Driven two-mode Jaynes–Cummings model: fourth level of a sector

A doublet (σz = ±1, σ₊ = σ₋† = |↑⟩⟨↓|) couples to untruncated oscillators a and b. In units of a's quantum,
H = a†a + 1.5b†b + 2.5σz + 0.2(abσ₊ + a†b†σ₋) + 1.5(σ₊ + σ₋).
Enclose the fourth-lowest eigenvalue E among the states that H connects to |0,0,↓⟩ (no quanta in a, none in b).

Bounds are rounded outwards (lower ones down, upper ones up). Gaps come from the printed numbers.

abσ₊ annihilates |0,0,↓⟩, and σ₊ and a†b†σ₋ alternately generate |0,0,↓⟩, |0,0,↑⟩, |1,1,↓⟩, |1,1,↑⟩, |2,2,↓⟩, …. In this chain d(n) = ⟨n|H|n⟩ and β(n) = ⟨n−1|H|n⟩², counting sites from 0.
|j,j,↓⟩: d(2j) = j + 1.5j − 2.5 = 2.5j − 2.5, β(2j) = 0.04j².
|j,j,↑⟩: d(2j+1) = j + 1.5j + 2.5 = 2.5j + 2.5, β(2j+1) = 2.25.
Thus d = −2.5, 2.5, 0, 5, 2.5, 7.5, 5, 10, … and β = 0, 2.25, 0.04, 2.25, 0.16, 2.25, 0.36, 2.25, ….

For any weight q > 0, a link can lower the energy by at most qψ(n)² + (β/q)ψ(n−1)², by a completed square. So H ≥ diag R, with R(n) = d(n) − q(n) − β(n+1)/q(n+1) and q(0) = 0. For the tail, q(2j) = 0.5j and q(2j+1) = 4 give
R(2j) = 2.5j − 2.5 − 0.5j − 0.5625 = 2j − 3.0625,
R(2j+1) = 2.5j + 2.5 − 4 − 0.08(j+1) = 2.42j − 1.58.
Beyond site 6, R(n) ≥ R(8) = 4.9375 ≥ x = 2.924, so there the pivots of H − x, eliminated inwards by p(n) = d(n) − x − β(n+1)/p(n+1), are at least q(n). From q(7) = 4, rounding down:
p(6): 2.076 − 2.25/4 → 1.513
p(5): 4.576 − 0.36/1.513 → 4.338
p(4): −0.424 − 2.25/4.338 → −0.943
p(3): 2.076 + 0.16/0.943 → 2.245
p(2): −2.924 − 2.25/2.245 → −3.927
p(1): −0.424 + 0.04/3.927 → −0.414
p(0): −5.424 + 2.25/0.414 → 0.01
With three negative pivots, Sylvester's law of inertia allows at most three levels below x, so E ≥ 2.924.

Cutting the chain after site 6 can only raise each level (Ritz). At x = 2.926, rounding up:
p(6): 2.074 → 2.074
p(5): 4.574 − 0.36/2.074 → 4.401
p(4): −0.426 − 2.25/4.401 → −0.937
p(3): 2.074 + 0.16/0.937 → 2.245
p(2): −2.926 − 2.25/2.245 → −3.928
p(1): −0.426 + 0.04/3.928 → −0.415
p(0): −5.426 + 2.25/0.415 → −0.004
Four are negative, so E < 2.926.

Likewise, with more digits and enough sites to converge, for levels 1 to 5:
level | uncoupled | lower | upper
1 | −2.5 | −2.9166 | −2.9165
2 | 0 | −0.4291 | −0.4290
3 | 2.5 | 2.0380 | 2.0381
4 | 2.5 | 2.9249 | 2.9250
5 | 5 | 4.4853 | 4.4854
Levels 3 and 4 stay at least 0.886 apart.

Levels 3 to 5 have the mean spacing D ≈ 1.22. Each row is a separate certificate, whose pivots keep more digits than the worked ones.
last site kept | lower (pivots) | upper (chain cut there) | gap/D | time
3 | 0.93 (tail) | 5.42 | 3.7 | 3 ms
4 | 2.92492 | 2.92515 | 1.9e-4 | 4 ms
5 | 2.9249363 | 2.9249418 | 4.5e-6 | 4 ms
6 | 2.9249364 | 2.9249379 | 1.2e-6 | 3 ms
7 | 2.924937135 | 2.924937176 | 3.4e-8 | 5 ms
(tail): set by the least R further out.

The uncertified eigenvector's largest weights are 92.6% on |0,0,↑⟩ and 7.1% on |0,0,↓⟩, with ⟨a†a⟩ ≈ 0.00391, ⟨b†b⟩ ≈ 0.00391 and ⟨σz⟩ ≈ 0.853.